Ground state of a quantum tree with three Dirichlet ends

The wires are AC, DF, EG, FI, CO, EO of length 1; AB, CD, DE, FH, AO of length 2. On each, the Hamiltonian is −d²/dx². At an end marked O, ψ = 0. At the vertices A to I, ψ is continuous and its outgoing slopes add up to zero. Bound the lowest level λ₁.

Bounds are rounded outwards (lower ones down, upper ones up), and the tabulated energies are rounded up. Gaps come from the printed bounds.

The total length is 16, and cutting AB, DF, EG, FH or FI would isolate a part from O, so rearrangement onto an interval with one free end gives λ₁ ≥ π²/1024 ≥ 0.00963.

The torsion function w solves −w″ = 1. Its vertex values, named after the vertices, obey Σ(own − neighbour's)/ℓ = Σℓ/2, summed over a vertex's wires, of lengths ℓ:

4A − B − 2C = 5
−A + B = 2
−2A + 5C − D = 4
−C + 4D − E − 2F = 5
−D + 5E − 2G = 4
−2D + 5F − H − 2I = 4
−2E + 2G = 1
−F + H = 2
−2F + 2I = 1

So (A, B, C, D, E, F, G, H, I) = (12, 16, 11, 23, 11, 30, 12, 34, 31)/2.

wire | ℓ | w, with x from the first end | maximum | ∫w | ∫w²
AB | 2 | 6 + 2x − x²/2 | 8 at B | 44/3 | 108.27
AC | 1 | 6 − x²/2 | 6 at A | 35/6 | 34.05
CD | 2 | 11/2 + 4x − x²/2 | 23/2 at D | 53/3 | 162.10
DE | 2 | 23/2 − 2x − x²/2 | 23/2 at D | 53/3 | 162.10
DF | 1 | 23/2 + 4x − x²/2 | 15 at F | 40/3 | 178.80
EG | 1 | 11/2 + x − x²/2 | 6 at G | 35/6 | 34.05
FH | 2 | 15 + 2x − x²/2 | 17 at H | 98/3 | 534.27
FI | 1 | 15 + x − x²/2 | 31/2 at I | 46/3 | 235.13
AO | 2 | 6 − 2x − x²/2 | 6 at A | 20/3 | 28.27
CO | 1 | 11/2 − 5x − x²/2 | 11/2 at C | 17/6 | 10.55
EO | 1 | 11/2 − 5x − x²/2 | 11/2 at E | 17/6 | 10.55

For a positive function, the least value of −w″/w is a lower bound (Barta), so λ₁ ≥ 1/max w ≥ 0.05882. As a trial state, w gives λ₁ ≤ ∫w/∫w² ≈ 135.33/1498.1, at most 0.09034.

A bound on λ₂ comes from the trace of the Green function. Between vertices it is the inverse R of the conductance matrix, and 23R has the lower triangle

A: 22
B: 22 68
C: 10 10 15
D: 6 6 9 33
E: 2 2 3 11 19
F: 6 6 9 33 11 56
G: 2 2 3 11 19 11 42
H: 6 6 9 33 11 56 11 102
I: 6 6 9 33 11 56 11 56 79

Setting ψ = 0 at all vertices lowers no level, and reduces Σ1/λₙ by T = Σℓ(Rᵤᵤ + Rᵤᵥ + Rᵥᵥ)/3 = (224 + 47 + 114 + 126 + 122 + 80 + 428 + 191 + 44 + 15 + 19)/69 = 470/23. It leaves the lowest levels π²/4 and π²/4. So 1/λ₁ ≤ T + 4/π², or λ₁ ≥ 0.04798, and 1/λ₂ ≤ T + 8/π² − 1/0.09034, or λ₂ ≥ 0.0982. That barely clears 0.09034.

Grounding one more vertex (ψ = 0 there) gives a lowest level of at most λ₂. The new torsion function peaks at 169/11 for A, 277/17 for B, 137/10 for C, 65/11 for D, 525/38 for E, 179/28 for F, 108/7 for G, 7 for H and 6.823 for I. With D grounded it has A = 43/11, B = 65/11, C = 26/11, E = 5/3, F = 7/2, G = 13/6, H = 11/2, I = 4 and peaks at B, so Barta gives λ₂ ≥ 0.169.

With more digits, the energy of w is 135.333/1498.13 ≈ 0.090335, and its variance is 16/1498.13 − 0.090335² ≈ 0.00252. Temple's bound is 0.090335 − 0.00252/(0.169 − 0.090335), so λ₁ ≥ 0.05830, no better than Barta's 0.05882. Each further step solves −v″ = w and replaces w by v. The table gives its energy and variance, and Temple's bound both with λ₂ ≥ 0.169 and with λ₂ ≥ 0.241, which an exact count of levels proves.

step | upper | variance | lower, with 0.169 | with 0.241 | smaller gap/upper | time so far
1 | 0.09034 | 0.00252 | 0.05830 | 0.07361 | 19% | <1 ms
2 | 0.083639 | 0.00012733 | 0.08214 | 0.08282 | 0.98% | 2 ms
3 | 0.082991 | 1.34×10⁻⁵ | 0.082835 | 0.082906 | 0.10% | 4 ms
4 | 0.0829182 | 1.53×10⁻⁶ | 0.0829004 | 0.0829085 | 0.012% | 6 ms